Delsarte–Yudin and Cohn–Woo three-point bounds for 36 particles on the sphere S¹² with the Gaussian core exp(−2.5r²)

N = 36 classical particles lie on the unit sphere in ℝ¹³, and r is the chord between two. The energy E sums exp(−2.5r²) over all 630 pairs, and E₀ is its minimum.

Bounds are rounded outwards (lower ones down, upper ones up). The percentages that pairs and triples leave or close come from the printed bounds, and shares of the slack are rounded so that they add up.

With t = x·y = 1 − r²/2, a pair has f(t) = exp(5t − 5). The zonal polynomials of S¹² are P₁ = t, P₂ = (13t² − 1)/12, P₃ = (5t³ − t)/4, P₄ = (85t⁴ − 30t² + 1)/56, … By the addition theorem, each structure factor S_k = 1 + (1/18) Σ_pairs P_k(t) is a sum of squares. For h = Σ c_k P_k,
E = 648 c₀ − 18 h(1) + Σ_pairs (f − h) + 18 Σ_(k≥1) c_k S_k,
so E₀ ≥ 648 c₀ − 18 h(1) if h ≤ f and c₁, c₂, … ≥ 0.

Where should h touch f? The uniform moments are ⟨t^j⟩ = 0, 1/13, 0, 1/65, … If S₁ to S_m vanished, a particle's 35 partners would have Σ t^j = 36⟨t^j⟩ − 1 = −1, 23/13, −1, −29/65, … up to j = m. Rule m, the Gauss or Radau quadrature for these sums, puts w partners at each root t of a polynomial. As f's derivatives are nonnegative, its Hermite interpolant there is an h ≤ f. Each has c_k ≥ 0, and proves E₀ ≥ 18 Σ w f. The last column is the rule's own 1 + Σ w P_(m+1)(t), which no real configuration can make negative. All entries are calculated from the unrounded t and w.
m | polynomial | t (w) | f(t) | lower bound | S_(m+1)
1 | 35t + 1 | −1/35 (35) | 0.005841 | 3.67 | −1.9
2 | (t + 1)(221t − 5) | −1 (1.75), 0.023 (33.25) | 4.540×10⁻⁵, 0.007545 | 4.516 | −0.94
3 | 143t² + 78t − 5 | −0.603 (4.58), 0.058 (30.42) | 0.0003298, 0.009002 | 4.956 | 1.6
At m = 4, the rule has a root outside (−1, 1). Rule 3 has S₅ = 1.2, S₆ = 0.77, S₇ = 0.98, S₈ = 1.0, S₉ = 1.0, and nothing negative up to k = 16, so by duality those degrees add nothing.

For an explicit h of degree 3, round the nodes to −0.6, −0.6, 0.1, 0.1 (doubled where h is tangent). Calculated unrounded and shown to 6 decimals, f's divided differences are
order 0: 0.000335, 0.000335, 0.011109, 0.011109
order 1: 0.001677, 0.015391, 0.055545
order 2: 0.019591, 0.057363
order 3: 0.053961
h = 0.000335 + 0.001677(t + 0.6) + 0.019591(t + 0.6)² + 0.053961(t + 0.6)²(t − 0.1)
= 0.006452 + 0.038137t + 0.078947t² + 0.053961t³
= 0.012525 + 0.048929 P₁ + 0.072875 P₂ + 0.043169 P₃.
Here f − h = (t + 0.6)²(t − 0.1)² f⁽⁴⁾(ξ)/24 ≥ 0, h(1) = 0.1775 and E₀ ≥ 4.92.

Could real particles follow rule 3? Call its shells A, B. The polynomials ℓ_a = Σ ℓ_ak P_k that are 1 on shell a and 0 on the others are 0.0876 − 1.5121 P₁, 0.9124 + 1.5121 P₁. Sums of their products would be uniform averages, so a pair in shell c, at t, would carry 36 Σ ℓ_ak ℓ_bk P_k(t)/n_k − ℓ_a(1)δ_bc − ℓ_b(1)δ_ac triangles with the other sides a and b, where n_k = 1, 13 counts harmonics. The table uses the unrounded t and ℓ.
ab on c | Gram determinant | count
AA on A | −0.532 | −0.695
AB on A | 0.311 | 4.274
BB on A | 0.625 | 26.147
AA on B | 0.311 | 0.643
AB on B | 0.625 | 3.935
BB on B | 0.99 | 25.486
The count is negative for AA on A. About one particle, each of its B partners would see others at azimuthal cosines −0.609 (×3.935), 0.055 (×25.486), so (from the unrounded values) their structure factors on S¹¹ would start 0, 0, 0.15, 1.56, 1.22, 0.76.

For three distinct particles x, y, z let u = x·y, v = x·z, p = y·z − uv and q = (1 − u²)(1 − v²). The zonal polynomials of the azimuths about x become Q₀ = 1, Q₁ = p, Q₂ = (12p² − q)/11, Q₃ = (14p³ − 3pq)/11, Q₄ = (224p⁴ − 84p²q + 3q²)/143, Q₅ = (288p⁵ − 160p³q + 15pq²)/143, … Averaged over triples, M_k[i, j] = 34⟨u^i v^j Q_k⟩ + ⟨u^(i+j) (1 − u²)^k⟩ is positive semidefinite, by the same addition theorem, and the Gram determinant requires q ≥ p². A semidefinite program adds this up to total degree D, and interval arithmetic verifies its bound.
D | moments | nearest shells t (w) with w > 0.06, uncertified | lower bound | seconds
6 | 22 | −1 (0.2), −0.58 (4.4), 0.02 (15.5), 0.09 (15) | 4.998 | 0.3
8 | 40 | −0.71 (2.3), −0.33 (3.9), 0.07 (28.6), 0.56 (0.1) | 5.121 | 0.7
10 | 66 | −1 (0.1), −0.67 (2.4), −0.38 (1.9), −0.03 (15.7), 0.13 (14.8) | 5.1714 | 0.8
12 | 101 | …, −0.93 (0.1), −0.6 (3.7), −0.23 (0.6), −0.001 (21), 0.16 (9.5) | 5.1846 | 4.3
14 | 146 | −1 (0.1), −0.59 (4), 0 (22), 0.17 (8.8) | 5.1858 | 9.3
16 | 203 | −1 (0.1), −0.59 (4), 0 (22), 0.17 (8.8) | no gain | 14

The best of 1000 numerical descents has, numerically, 12 kinds of site, with t from −0.836 to 0.224. Its verified energy gives 5.1858 ≤ E₀ ≤ 5.2507. Pairs alone leave 5.6% of the upper bound. Triples close 14.3% of that at D = 6, 56.0% at D = 8, 73.1% at D = 10, 77.6% at D = 12, 78.0% at D = 14 and 78.0% at D = 16, leaving 1.2%.

At D = 8 the gain over pairs (uncertified) falls to 40% without M₀, 24% without M₁ and 69% without M₂. It stays above 95% without any one of q ≥ p², M₃ and M₄. At D = 14, S₁ to S₅ are 0, 0.0053, 0.11, 1.6, 1.0 in the relaxed optimum (where 0 means under 10⁻⁴) and 3.6×10⁻⁵, 0.0061, 0.16, 1.6, 1.1 in the trial. On the trial, the certificate's slack comes from penalized triangles (71%), M₂ (14%), M₁ (10%) and smaller terms (5%).